Is there a bond in the 13qσ state of FH⁹⁺?

An electron in ℝ³ has H = −½Δ − 9/r_A − 1/r_B in atomic units, with A and B fixed R apart. In ξ = (r_A+r_B)/R and η = (r_B−r_A)/R, the level that becomes 13q in the united atom, 13qσ, has axial angular momentum m = 0, no node in ξ and 12 nodes in η. With its energy E(R), does W = E + 9/R have a well, or dip under its limit at infinite R?

Bounds are rounded outwards (lower ones down, upper ones up), with the well's depth rounded down and distances after "good to" up. The percentage comes from the printed numbers.

The levels 1sσ, 2pσ, … differ only in η nodes and never cross. At large R the first 12 go to A's n = 1 to 11 and B's n = 1, so 13qσ ends at −9/32 on A, with n = 12 and parabolic numbers n₁ = 0, n₂ = 11. There W ≈ −9/32 + 8/R − 22/R² − 4664/(9R³) (uncertified), which repels at long range through the charges 1 and 8 of the fragments.

With E = −2p²/R², 2r_Ar_B(H−E) is the sum of X = −∂(ξ²−1)∂ + p²(ξ²−1) − 10Rξ on ξ > 1 and Y = −∂(1−η²)∂ + p²(1−η²) − 8Rη on |η| < 1. X's lowest eigenvalue α and Y's 13th β grow with p and cancel at the level, so 13qσ lies above a trial energy exactly when α + β > 0 there. On Laguerre and Legendre series, X and Y are diagonal plus a sum of squares. Dropping the squares beyond a cut gives exact floors under α and β, and zeroing the coefficients beyond it gives ceilings.
An uncertified scan of the curve suggests three distances, and their energies the trial value W = −0.145, where p² = 4.5R + 0.0725R²:
R = 35, p² ≈ 246.31: α ≥ −332 and β ≥ 336, so α + β ≥ 4.
R = 40, p² ≈ 296.00: α ≤ −378.5 and β ≤ 378.3, so α + β ≤ −0.2.
R = 45, p² ≈ 349.31: α ≥ −426.0 and β ≥ 426.9, so α + β ≥ 0.9.
So W is under −0.145 at 40 but above it at 35 and 45, and has a minimum between. Shorter cuts at N Laguerre and L Legendre terms show how many that takes:
N | L | W(35) ≥ | W(40) ≤ | W(45) ≥ | well? | time
2 | 18 | −0.5090 | −0.0709 | −1.7622 | undecided | 20 ms
2 | 20 | −0.4014 | −0.0996 | −0.7447 | undecided | 20 ms
3 | 23 | −0.2065 | −0.1294 | −0.5001 | undecided | 20 ms
3 | 26 | −0.1393 | −0.1438 | −0.2443 | undecided | 20 ms
3 | 29 | −0.1344 | −0.1458 | −0.1438 | yes | 20 ms
4 | 32 | −0.1324 | −0.1459 | −0.1425 | yes | 20 ms

Closer triples narrow it. W(40) is at least 0.00051 under W(39) and 0.00025 under W(41). W(40) is at least 2.7×10⁻⁵ under W(39.8) and 2.8×10⁻⁶ under W(40.2). W(40.08) is at least 1.3×10⁻⁷ under W(40.06) and 1.5×10⁻⁷ under W(40.1). So a minimum lies within 0.02 of 40.08, where W ≤ −0.14594.

Here are more enclosures along 13qσ. The kinetic energy T, and W's slope, which the virial theorem gives as −(W+T)/R from unrounded values, are uncertified.
R | E | W + 9/32 | T | slope
24 | [−0.365, −0.364] | [0.291, 0.293] | 0.569 | −0.024
32 | [−0.3939, −0.3938] | [0.1686, 0.1687] | 0.376 | −0.0082
40 | [−0.3710, −0.3709] | [0.1352, 0.1354] | 0.148 | −5.9×10⁻⁵
49.3 | [−0.3221, −0.3220] | [0.1417, 0.1419] | 0.140 | −1×10⁻⁶
64 | [−0.3056, −0.3055] | [0.1162, 0.1164] | 0.267 | −0.0016
100 | [−0.2942, −0.2941] | [0.0770, 0.0772] | 0.277 | −0.00073

To cover the gaps between these points, note that the product RE falls as R grows, with slope −T. So a floor under E at R keeps W ≥ −0.151 inwards as far as (RE + 9)/(−0.151):
E(49.3) ≥ −0.323 gives RW ≥ −6.9239, good to 45.9.
E(45.9) ≥ −0.3378 gives RW ≥ −6.50502, good to 43.1.
E(43.1) ≥ −0.353 gives RW ≥ −6.2143, good to 41.2.
E(41.2) ≥ −0.3641 gives RW ≥ −6.00092, good to 39.8.
E(39.8) ≥ −0.3721 gives RW ≥ −5.80958, good to 38.5.
E(38.5) ≥ −0.3786 gives RW ≥ −5.5761, good to 37.
E(37) ≥ −0.385 gives RW ≥ −5.245, good to 34.8.
E(34.8) ≥ −0.39 gives RW ≥ −4.572, good to 30.3.
E(30.3) ≥ −0.394 gives RW ≥ −2.9382, good to 20.
E(20) ≥ −0.332 gives RW ≥ 2.36, good to 0.
That is 10 steps. W ≥ −0.147 takes 22 steps (0.4 s). W ≥ −0.1461 takes 54 steps (1.5 s).

So the least W for R ≤ 49.3 is in [−0.1461, −0.14594], a gap of 2.5% of the depth 0.00646 that comes next. Leaving the well outwards costs at least 0.00646 hartree, as W(49.3) ≥ −0.13948. Its bottom is at least 0.13 above −9/32, so this well is only metastable.